The transverse-field Ising model on a 7-site fragment of the face-centred cubic lattice, at Γ = 1

With Pauli matrices on 7 sites, H = C − Γ Σ Xᵢ and C = Σ J ZᵢZⱼ over 12 bonds:
J = 1 on 1–4, 2–3, 2–4, 2–5, 2–6, 2–7, 3–5, 3–7, 4–6, 4–7, 5–7, 6–7
Bound the lowest energy E₀.

Bounds are rounded outwards (lower ones down, upper ones up), and the values g(b) are rounded down before they are summed. Errors come from the printed bounds.

C is least, −6, in 2 configurations, such as {3,4,5,6} down, which frustrates 2–7, 3–5, 4–6. So −6 − 7×1 = −13 ≤ E₀ ≤ −7, the energy with every X = 1. Give each site half of its bonds' energy, of size at most ½Σ|J|. Xᵢ anticommutes with that, so E₀ ≥ −√(1² + 0.5²) − 3×√(1² + 1.5²) − √(1² + 2²) − 2×√(1² + 2.5²) ≥ −14.148. That ignores frustration. Sharing out only 0.3C, and bounding the rest by C's minimum, E₀ ≥ −0.7×6 − √(1² + 0.15²) − 3×√(1² + 0.45²) − √(1² + 0.6²) − 2×√(1² + 0.75²) ≥ −12.168.

No off-diagonal element is positive, so E₀ ≥ min Hψ/ψ over configurations, for any ψ > 0 (Barta). Take ψ = r^(C/2) with r = 0.73. If flipping site i raises C by 2bᵢ, then Hψ/ψ = Σ g(bᵢ) with g(b) = −b/2 − 0.73ᵇ, which is at least −2.708 at b = 5, −2.284 at 4, −1.89 at 3, −1.533 at 2, −1.23 at 1, −1 at 0, −0.87 at −1, −0.877 at −2, −1.071 at −3, −1.522 at −4, −2.324 at −5. The worst configuration at each value of C:
C | configurations | down spins of the worst | Hψ/ψ
−6 | 2 | {3,4,5,6} | 2g(3) + g(2) + 4g(1) ≥ −10.233
−4 | 18 | {1,3,4,5,6} | 2g(3) + 3g(1) + g(0) + g(−1) ≥ −9.34
−2 | 40 | {3,4} | g(4) + g(3) + g(1) + 4g(−1) ≥ −8.884
0 | 32 | {1,2} | g(5) + g(1) + g(0) + 3g(−1) + g(−3) ≥ −8.619
2 | 12 | {2} | g(5) + 4g(−1) + g(−2) + g(−3) ≥ −8.136
4 | 12 | {4} | g(4) + g(1) + g(−1) + 4g(−3) ≥ −8.668
6 | 8 | {3} | g(3) + 2g(−1) + 3g(−3) + g(−4) ≥ −8.365
10 | 2 | {1} | g(1) + g(−2) + 3g(−3) + 2g(−5) ≥ −9.968
12 | 2 | {} | g(−1) + 3g(−3) + g(−4) + 2g(−5) ≥ −10.253
So Barta's bound is E₀ ≥ −10.253.

The eigenvector certifies −8.80018 ≤ E₀ ≤ −8.80017. It has mean X ≈ 0.79, and weight ≈ 0.22 on the 2 minima of C. Optimized Barta and Rayleigh bounds, with sizes counted after symmetry, and errors from that upper end relative to the 1.80017 that it gains below −7:
  log ψ ∝ C (1 parameter): −10.233 (80%) and −8.679 (6.7%)
  a weight per bond (7 parameters): −9.344 (30%) and −8.756 (2.5%)
  + ZᵢZⱼ at distance 2 (11 parameters): −9.020 (12%) and −8.7957 (0.25%)
  + all ZᵢZⱼ (12 parameters): −9.000 (11%) and −8.7976 (0.14%)
  + any function of each bᵢ (19 parameters): −8.842 (2.3%) and −8.79952 (0.036%)
Minimizing ⟨H⟩ subject only to ⟨O†O⟩ ≥ 0 needs no enumeration. It gives −9.004 (11%; 41 moments) with O spanned by 1 and single Paulis, −9.004 (11%; 80 moments) with bond ZZ too and −8.8025 (0.13%; 339 moments, 0.1 s) with all bond strings.

The two simple lower bounds at other fields, each retuned, with wC shared out among the sites and the rest bounded by C's minimum:
Γ | w | anticommutation ≥ | r | Barta ≥ | E₀ ≤
0.25 | 0.1 | −7.56 | 0.543 | −6.70 | −6.16
3 | 0.9 | −24.51 | 0.8685 | −22.62 | −21.77
10 | 1 | −71.17 | 0.9535 | −70.57 | −70.27